A lower bound from an effective Hamiltonian: 6 electrons in 6 orbitals of borinic acid with its B–O–H5 angle at 100°

Borinic acid (BH₃O, SMILES BO), with its B–O–H5 angle set to 100°. Bond lengths in Å: B–O 1.33; B–H3 1.17. We keep 6 electrons in 6 localized RHF/6-31G orbitals, and freeze the other 10. Filled in the mean field: 1 = σ(B–O), 2 = σ(B–H3), 3 = p(O). Empty: 4 = p(B), 5 = σ*(B–O), 6 = σ*(B–H3).
H = Σ h_pq E_pq + ½ Σ (pq|rs) (E_pq E_rs − δ_qr E_ps), where E_pq = a†_p↑ a_q↑ + a†_p↓ a_q↓. It is defined by these rounded integrals, in millihartree, with h_pq = h_qp and (pq|rs) = (qp|rs) = (rs|pq). Any others are small, and are set to zero.
h11 = −3856, h22 = −2454, h33 = −3032, h44 = −2197, h55 = −2235, h66 = −1697, h12 = −100, h15 = 308, h16 = 3, h25 = −126, h26 = −167, h34 = 225, h56 = −84
(11|11) = 870, (11|22) = 347, (11|33) = 658, (11|44) = 454, (11|55) = 640, (11|66) = 379, (22|22) = 636, (22|33) = 280, (22|44) = 400, (22|55) = 379, (22|66) = 594, (33|33) = 683, (33|44) = 400, (33|55) = 508, (33|66) = 303, (44|44) = 470, (44|55) = 447, (44|66) = 413, (55|55) = 547, (55|66) = 403, (66|66) = 599
(12|12) = 7, (13|13) = 76, (14|14) = 16, (15|15) = 140, (16|16) = 11, (24|24) = 33, (25|25) = 24, (26|26) = 142, (34|34) = 79, (35|35) = 25, (36|36) = 4, (45|45) = 37, (46|46) = 28, (56|56) = 27
(11|12) = 5, (11|15) = −145, (11|16) = −12, (11|25) = 41, (11|26) = 69, (11|34) = −88, (11|56) = 26, (22|12) = 7, (22|15) = 50, (22|16) = 22, (22|25) = −5, (22|26) = −51, (22|34) = 45, (22|56) = 22, (33|15) = −136, (33|16) = −13, (33|25) = 30, (33|26) = 45, (33|34) = −135, (33|56) = 17, (44|12) = 6, (44|15) = 21, (44|25) = 9, (44|26) = 74, (44|34) = 22, (55|12) = 5, (55|15) = −51, (55|16) = −7, (55|25) = 21, (55|26) = 71, (55|34) = −31, (55|56) = 9, (66|12) = 4, (66|15) = 50, (66|16) = 16, (66|25) = −7, (66|26) = −51, (66|34) = 41, (66|56) = 15
(12|15) = 8, (12|16) = 7, (12|25) = 10, (12|26) = 7, (12|34) = 5, (12|56) = 10, (13|14) = −7, (13|24) = 12, (13|35) = −18, (13|45) = 36, (13|46) = 11, (14|23) = 4, (14|24) = 9, (14|35) = 18, (14|36) = 4, (14|45) = 11, (14|46) = 7, (15|16) = 12, (15|25) = −7, (15|26) = 16, (15|34) = 80, (15|56) = −9, (16|25) = 9, (16|26) = −5, (16|34) = 8, (16|56) = 13, (23|24) = 10, (23|35) = 4, (23|45) = 5, (23|46) = 8, (24|35) = 7, (24|36) = 8, (24|45) = 16, (24|46) = 27, (25|26) = 9, (25|34) = −7, (25|56) = 19, (26|34) = 12, (26|56) = −12, (34|56) = −5, (35|36) = 4, (35|45) = 5, (35|46) = 6, (36|45) = 4, (36|46) = 8, (45|46) = 14

The aim is a lower bound on the lowest singlet level of one symmetry from a small matrix. The search is for the few configurations that have to be treated exactly. The exact low levels and their states were computed first, by diagonalization. No proof relies on them, but they were used to pose the problem, and help to choose the symmetry, where to start, which bounds to try or keep and when to stop. A ket such as |22ud00⟩ is the normalized, spin-adapted configuration with those occupations n1, n2, …, where u and d are single electrons that raise and lower the running spin by ½ (Condon–Shortley phases, creators in orbital order). Numbers are shown rounded, so 0.00 need not be exactly zero, and bounds are rounded outwards. Any number whose inputs aren't all shown comes from unrounded values, and a list of the lowest or largest may stop within a tie.

Setting up
Every term of H conserves the parity of n3 + n4. E₁ ≤ E₂ ≤ … are the levels of H on the 95 singlet configurations of 6 electrons with n3 + n4 even.
Measure energies from ⟨222000|H|222000⟩ = 2h11 + 2h22 + 2h33 + (11|11) + (22|22) + (33|33) + 4(11|22) + 4(11|33) + 4(22|33) − 2(12|12) − 2(13|13) = −2·3856 − 2·2454 − 2·3032 + 870 + 636 + 683 + 4·347 + 4·658 + 4·280 − 2·7 − 2·76 = −11521. The mean field of |222000⟩, F_pq = h_pq + Σ_r n_r [(pq|rr) − ½(pr|rq)], has F11 = −1059, F22 = −571, F33 = −549, F44 = 183, F55 = 630, F66 = 698, F12 = −88 and F56 = 21, with the rest at most 3 in size.
The lowest diagonal energies:
  |222000⟩ at 0
  ⟨22ud00|H|22ud00⟩ = F44 − F33 − (33|44) + 2(34|34) = 183 + 549 − 400 + 2·79 = 490 (p(O) → p(B))
  ⟨2u20d0|H|2u20d0⟩ = F55 − F22 − (22|55) + 2(25|25) = 630 + 571 − 379 + 2·24 = 870 (σ(B–H3) → σ*(B–O))
  |2u200d⟩ at 959, |202200⟩ at 1080, |2udud0⟩ at 1090.5

Round 1
Gershgorin's theorem, with positive weights w, comes from a square (w_g c_f ± w_f c_g)² in the amplitudes of each two coupled configurations. Outside a chosen model space, it puts H above the diagonal matrix G_f = H_ff − R_f/w_f, with R_f = Σ |H_fg| w_g over the others outside. If the model space has m configurations, then by min-max level m + 1 is at least the lowest row G_f.
Take |222000⟩ as the model space. To reach a target t, start at w = 1 and keep raising each weight to the first whole number above R_f/(H_ff − t).
Take the target t = 0.4 H_ff − 280, the best for the fold below of ten that were tried, each raised by bisection as far as limited weights allow. 20 rows fall short, the worst needing 1461/574 = 2.5 for |22ud00⟩, 1571/985 = 1.6 for |220200⟩ and 1754/1094 = 1.6 for |2uud0d⟩. The weights settle at 37 for |22ud00⟩; 25 for |220200⟩; 21 for |u2udd0⟩; 18 for |u202d0⟩; 14 for |2uud0d⟩ and |u2dud0⟩; 2 to 13 for 87 more; 1 elsewhere. For example:
  |22ud00⟩: 490 − (223·25 to |220200⟩ + 156·21 to |u2udd0⟩ + 12364 to 32 others)/37 = −83
Let i and j run over a model space, and on the span of the other configurations let H be at least a diagonal matrix with entries b_f > e. Completing the square in their amplitudes folds them into the effective Hamiltonian M_ij = H_ij − Σ_f H_if H_fj/(b_f − e) (Löwdin's partitioning). As H − e has no more negative eigenvalues than M − e, and M falls as e rises, level k is at least the lesser of e and M's k-th eigenvalue.
Fold into |222000⟩, with b_f = 0.4 H_ff − 280 and e = −130. This e is a round value near the best one, which was found numerically. The largest terms:
  |220200⟩: coupling 79; H_ff = 1175, b_f − e = 320
  |202002⟩: coupling 142; H_ff = 1681, b_f − e = 522
  |u2udd0⟩: coupling 107; H_ff = 1801, b_f − e = 570
  |022020⟩: coupling 140; H_ff = 2515, b_f − e = 856
Then:
  M11 = 0 − 142²/522 − 140²/856 − 107²/570 − … = −131.2
So E₁ ≥ −131.2.
A configuration with the coupling v to M's eigenvector costs the bound v²/(b_f − e), against a second-order estimate of v²/(H_ff − e). Moving it into the model space should save about the difference, but moving in a low configuration may instead raise every b_f.
Candidates:
  |22ud00⟩: H_ff = 490, v = 1.4, cost 0.043, estimate 0.003
  |220200⟩: H_ff = 1175, v = 79, cost 20, estimate 4.8
  |202002⟩: H_ff = 1681, v = 142, cost 39, estimate 11
  |022020⟩: H_ff = 2515, v = 140, cost 23, estimate 7.4
Moving in each pair, with a new scan of the targets for each:
  |22ud00⟩ and |220200⟩, with t = 450: E₁ ≥ −75.5
  |22ud00⟩ and |202002⟩, with t = 0.2 H_ff + 280: E₁ ≥ −95.4
  |22ud00⟩ and |022020⟩, with t = 0.2 H_ff + 290: E₁ ≥ −92.9
  |220200⟩ and |202002⟩, with t = 0.4 H_ff − 170: E₁ ≥ −81.7
  |220200⟩ and |022020⟩, with t = 0.4 H_ff − 160: E₁ ≥ −86.6
  |202002⟩ and |022020⟩, with t = 0.4 H_ff − 270: E₁ ≥ −90.9

Round 2
Take |222000⟩, |22ud00⟩ and |220200⟩ as the model space.
Take the target t = 450. 15 rows fall short, the worst needing 1014/420 = 2.4 for |2u20d0⟩, 1324/704 = 1.9 for |2udu0d⟩ and 1728/906 = 1.9 for |2uud0d⟩. The weights settle at 7 for |2u20d0⟩; 6 for |2udu0d⟩ and |2uud0d⟩; 5 for |2u200d⟩ and |2uudd0⟩; 2 to 4 for 47 more; 1 elsewhere. For example:
  |2u20d0⟩: 870 − (144·3 to |2020ud⟩ + 86·5 to |2uudd0⟩ + 1955 to 38 others)/7 = 468
Fold into |222000⟩, |22ud00⟩ and |220200⟩, with b_f = G_f and e = −75.5. The largest terms:
  |u220d0⟩: couplings −1.4, 124, 0; H_ff = 1329, b_f − e = 529
  |u2udd0⟩: couplings 107, 156, 139; H_ff = 1801, b_f − e = 849
  |u2dud0⟩: couplings −98, −131, −8; H_ff = 1767, b_f − e = 865
  |u202d0⟩: couplings 0, 142, 402; H_ff = 2718, b_f − e = 896
  |020220⟩: couplings 0, 0, 140; H_ff = 4118, b_f − e = 579
Then:
  M11 = 0 − 142²/963 − 140²/1385 − 107²/849 − … = −67.4
  M22 = 490 − 124²/529 − 156²/849 − 142²/896 − … = 339.8
  M33 = 1175 − 402²/896 − 140²/579 − 139²/849 − … = 898.5
  M23 = 223.4 − 142·402/896 − 156·139/849 − 21·78/652 + … = 126.6
  M12 = 1.4 − 107·156/849 − 98·131/865 − 24·42/566 + … = −35.9
M's lower triangle:
  |222000⟩: −67.4
  |22ud00⟩: −35.9, 339.8
  |220200⟩: 57.1, 126.6, 898.5
Its eigenvalues are −75.5, 318.2 and 928.2. So E₁ ≥ −75.5.
The eigenvector for E₁ is (0.99, 0.11, −0.07). Candidates:
  |2u20d0⟩: H_ff = 870, v = −3.45, cost 0.022, estimate 0.013
  |2uudd0⟩: H_ff = 1177.5, v = −27.7, cost 1.4, estimate 0.61
  |202002⟩: H_ff = 1681, v = 141, cost 21, estimate 11
  |u2udd0⟩: H_ff = 1801, v = 113, cost 15, estimate 6.8
  |u2dud0⟩: H_ff = 1767, v = −111, cost 14, estimate 6.7
Moving in each pair, with a new scan of the targets for each:
  |2u20d0⟩ and |2uudd0⟩, with t = 560: E₁ ≥ −78.1
  |2u20d0⟩ and |202002⟩, with t = 560: E₁ ≥ −74.0
  |2u20d0⟩ and |u2udd0⟩, with t = 570: E₁ ≥ −71.5
  |2u20d0⟩ and |u2dud0⟩, with t = 560: E₁ ≥ −65.1
  |2uudd0⟩ and |202002⟩, with t = 520: E₁ ≥ −72.3
  |2uudd0⟩ and |u2udd0⟩, with t = 540: E₁ ≥ −73.6
  |2uudd0⟩ and |u2dud0⟩, with t = 540: E₁ ≥ −69.8
  |202002⟩ and |u2udd0⟩, with t = 0.4 H_ff − 30: E₁ ≥ −63.3
  |202002⟩ and |u2dud0⟩, with t = 490: E₁ ≥ −61.0
  |u2udd0⟩ and |u2dud0⟩, with t = 300: E₁ ≥ −66.8

Round 3
Take |222000⟩, |22ud00⟩, |220200⟩, |202002⟩ and |u2dud0⟩ as the model space.
Take the target t = 490. 15 rows fall short, the worst needing 990/380 = 2.6 for |2u20d0⟩, 921/469 = 2.0 for |2u200d⟩ and 1318/664 = 2.0 for |2udu0d⟩. The weights settle at 8 for |2u20d0⟩; 6 for |2u200d⟩, |2udu0d⟩ and |2uud0d⟩; 5 for |2uudd0⟩; 2 to 4 for 44 more; 1 elsewhere. For example:
  |2u20d0⟩: 870 − (144·3 to |2020ud⟩ + 86·5 to |2uudd0⟩ + 1939 to 36 others)/8 = 520
Fold into |222000⟩, |22ud00⟩, |220200⟩, |202002⟩ and |u2dud0⟩, with b_f = G_f and e = −61. The largest terms:
  |200202⟩: couplings 0, 0, 142, 79, 0; H_ff = 2834, b_f − e = 574
  |u220d0⟩: couplings −1.4, 124, 0, 0, −49; H_ff = 1329, b_f − e = 552
  |u2udd0⟩: couplings 107, 156, 139, 0, −154; H_ff = 1801, b_f − e = 652
  |u202d0⟩: couplings 0, 142, 402, 0, −135; H_ff = 2718, b_f − e = 1222
  |02ud20⟩: couplings 0, 140, 0, 0, −136; H_ff = 3219, b_f − e = 1611
  |020220⟩: couplings 0, 0, 140, 0, −98; H_ff = 4118, b_f − e = 976
Then:
  M11 = 0 − 107²/652 − 140²/1472 − 33²/552 − … = −39.3
  M22 = 490 − 156²/652 − 124²/552 − 142²/1007 − … = 363.3
  M33 = 1175 − 402²/1222 − 142²/574 − 139²/652 − … = 928.1
  M44 = 1681 − 116²/1098 − 79²/574 − 140²/2687 − … = 1632.3
  M23 = 223.4 − 142·402/1222 − 156·139/652 − 21·78/609 + … = 136.6
M's lower triangle:
  |222000⟩: −39.32
  |22ud00⟩: −27.2, 363.3
  |220200⟩: 51.9, 136.6, 928.1
  |202002⟩: 139.6, 1.4, −20.3, 1632.3
  |u2dud0⟩: −74.6, −56.7, 70.5, 10.1, 1648.9
Its eigenvalues are −61.0, 332.8, 957.2, 1643.9 and 1660.4. So E₁ ≥ −61.

A trial state for E₁
Let ψ be the normalized lowest state in a trial space of selected configurations, with the mean μ (an upper bound), the residual r = (H − μ)ψ and the variance σ² = |r|². Select |222000⟩, |22ud00⟩, |220200⟩, |202002⟩ and |u2dud0⟩. Then μ = −23.2 and σ² = 35500. Here ψ = 0.99|222000⟩ − 0.08|202002⟩ − 0.07|220200⟩ + 0.06|u2dud0⟩ + 0.04|22ud00⟩.
The largest |r| are 138 on |022020⟩, 94 on |u2udd0⟩ and 31 on |u202d0⟩. Totals above each cut:
  above 50: two configurations, gain 12, share 79%
  above 30: three configurations, gain 13, share 82%
  above 20: nine configurations, gain 15, share 92%
  above 10: 20 configurations, gain 16, share 99%
Here the gains are second-order estimates, and the shares are parts of |r|². Add all above 20, and then any whose new residuals are above it, which takes the trial space from five to 15 configurations. Then μ = −38.4 and σ² = 3300.

Result
So E₁ lies in [−61, −38.4], a window of 22.6. Diagonalization gives E₁ = −39.75 and E₂ = 370 (computed).